Free energy of the five-state Potts antiferromagnet on the triangular lattice

The infinite triangular lattice has a site at each integer (x,y). Bonds join sites that differ by (1,0), (0,1) or (1,−1). Each site has one of the colours a, b, c, d, e, and δᵢⱼ is 1 for equal colours and 0 otherwise. The Boltzmann weight has a factor (1/3)^δᵢⱼ for each bond. Z sums these weights on a box of N sites with free boundaries. Bound p = lim (ln Z)/N, which is −βf per site.

Bounds are rounded outwards (lower ones down, upper ones up). Gaps and percentages come from the printed numbers.

The best product state found is uniform. By Gibbs–Bogoliubov, p is at least any state's entropy plus its mean log weight, here ln 5 + (3/5) ln(1/3), so p ≥ 0.9502.

Order the sites by y, then x, and write the weight as a product of one factor W per site, which depends on that site and on a few earlier ones, its shield. Summing over the last site turns its W into a number R(shield), and so on backwards, so each site multiplies Z by between min R and max R. Moving a positive factor from some sites in one W to their translates in another leaves p unchanged, and can make R more even. Site 0 is the origin, and its shield is the first k of 1, 2, … = (−1,0), (1,−1), (0,−1), (2,−1), (3,−1), (−2,0), (4,−1), (−3,0). Shield states are listed up to permuting the colours.

With nothing moved, only the sites that interact with site 0 matter.
W = (1/3)^(δ₀₁ + δ₀₂ + δ₀₃), so R(aaa) = 1/27 + 4 = 109/27, R(aab) = R(aba) = R(abb) = 1/9 + 1/3 + 3 = 31/9, R(abc) = 3×1/3 + 2 = 3.
Hence 3 ≤ e^p ≤ 109/27, and 1.098 ≤ p ≤ 1.396.

At k = 3, move factors from 1,3 to 0,2 and 2,3 to 0,1.
W = (1/3)^(δ₀₁ + δ₀₂ + δ₀₃) · (8/7)^(δ₀₁ + δ₀₂ − δ₁₃ − δ₂₃), so R(aaa) = 1/27 + 4×49/64 = 1339/432, R(aab) = 64/441 + 1/3 + 3 = 1534/441, R(aba) = R(abb) = 1/9 + 1/3 + 3×7/8 = 221/72, R(abc) = 2×8/21 + 1/3 + 2 = 65/21.
Hence 221/72 ≤ e^p ≤ 1534/441, and 1.121 ≤ p ≤ 1.247.

At k = 4, move factors from 1,2 to 0,4; 1,3 to 0,2 and 2,3 to 0,1.
W = (1/3)^(δ₀₁ + δ₀₂ + δ₀₃) · (12/11)^(δ₀₄ − δ₁₂) · (23/21)^(δ₀₁ + δ₀₂ − δ₁₃ − δ₂₃), so R(aaaa) = 0.0370 + 4×0.7642 ≈ 3.094, R(aaab) = 3.160, R(aaba) = 3.189, R(aabb) = 3.206, R(aabc) = 3.261, R(abaa) = R(abbb) = 3.194, R(abab) = R(abba) = 3.214, R(abac) = R(abbc) = 0.11111 + 0.33333 + 0.99605 + 2×0.91304 ≈ 3.267, R(abca) = R(abcb) = 3.097, R(abcc) = 3.094, R(abcd) = 3.154.
Hence, rounding outwards, 3.093 ≤ e^p ≤ 3.267, and 1.129 ≤ p ≤ 1.184.

Next, arbitrary moved factors are optimized for each side separately, the lower one by a local search. The upper bound is then the Markov entropy decomposition, which replaces the entropy per site by that of a site given its shield. Gaps are relative to Δ = p − 0.9503, the gain over uniformly random states, which is 0.203 at the midpoint of the best bounds.
k | shield states | p ≥ | p ≤ | gap/Δ | time
3 | 5 | 1.127 | 1.243 | 57% | 0.07 s
4 | 15 | 1.139 | 1.163 | 12% | 0.08 s
5 | 52 | 1.139 | 1.161 | 11% | 0.09 s
6 | 202 | 1.1521 | 1.1555 | 1.7% | 0.2 s
7 | 855 | 1.1525 | 1.1555 | 1.5% | 0.4 s
8 | 3,845 | 1.15332 | 1.15377 | 0.22% | 3 s

Adding (−3,0) at k = 8 divides the gap by 6.7, while adding (3,−1) at k = 5 removes 8.3% of it. The Bethe approximation, 1.1801, lies 13% of Δ above the best upper bound. At k = 6, the upper bound is 1.396 with nothing moved, no better with one-site factors, 1.1596 with pairs, 1.1564 with triples and 1.1555 with four-site factors, as with all factors.

The local distribution that attains the k = 8 upper bound has, uncertified, ⟨δᵢⱼ⟩ = 0.092, against 0.200 in the product state. With the weight (1/3)^(δᵢⱼ) changed to w^(δᵢⱼ), w = 20/63 gives p ≤ 1.14051 and w = 7/20 gives p ≤ 1.16751. As p is convex in ln w, with slope 3⟨δᵢⱼ⟩, chords to p ≥ 1.15332 prove 0.0875 ≤ ⟨δᵢⱼ⟩ ≤ 0.0970, averaged over bonds. For the entropy s = p − 3⟨δᵢⱼ⟩ ln(1/3) that means 1.441 ≤ s ≤ 1.474, out of ln 5 = 1.609.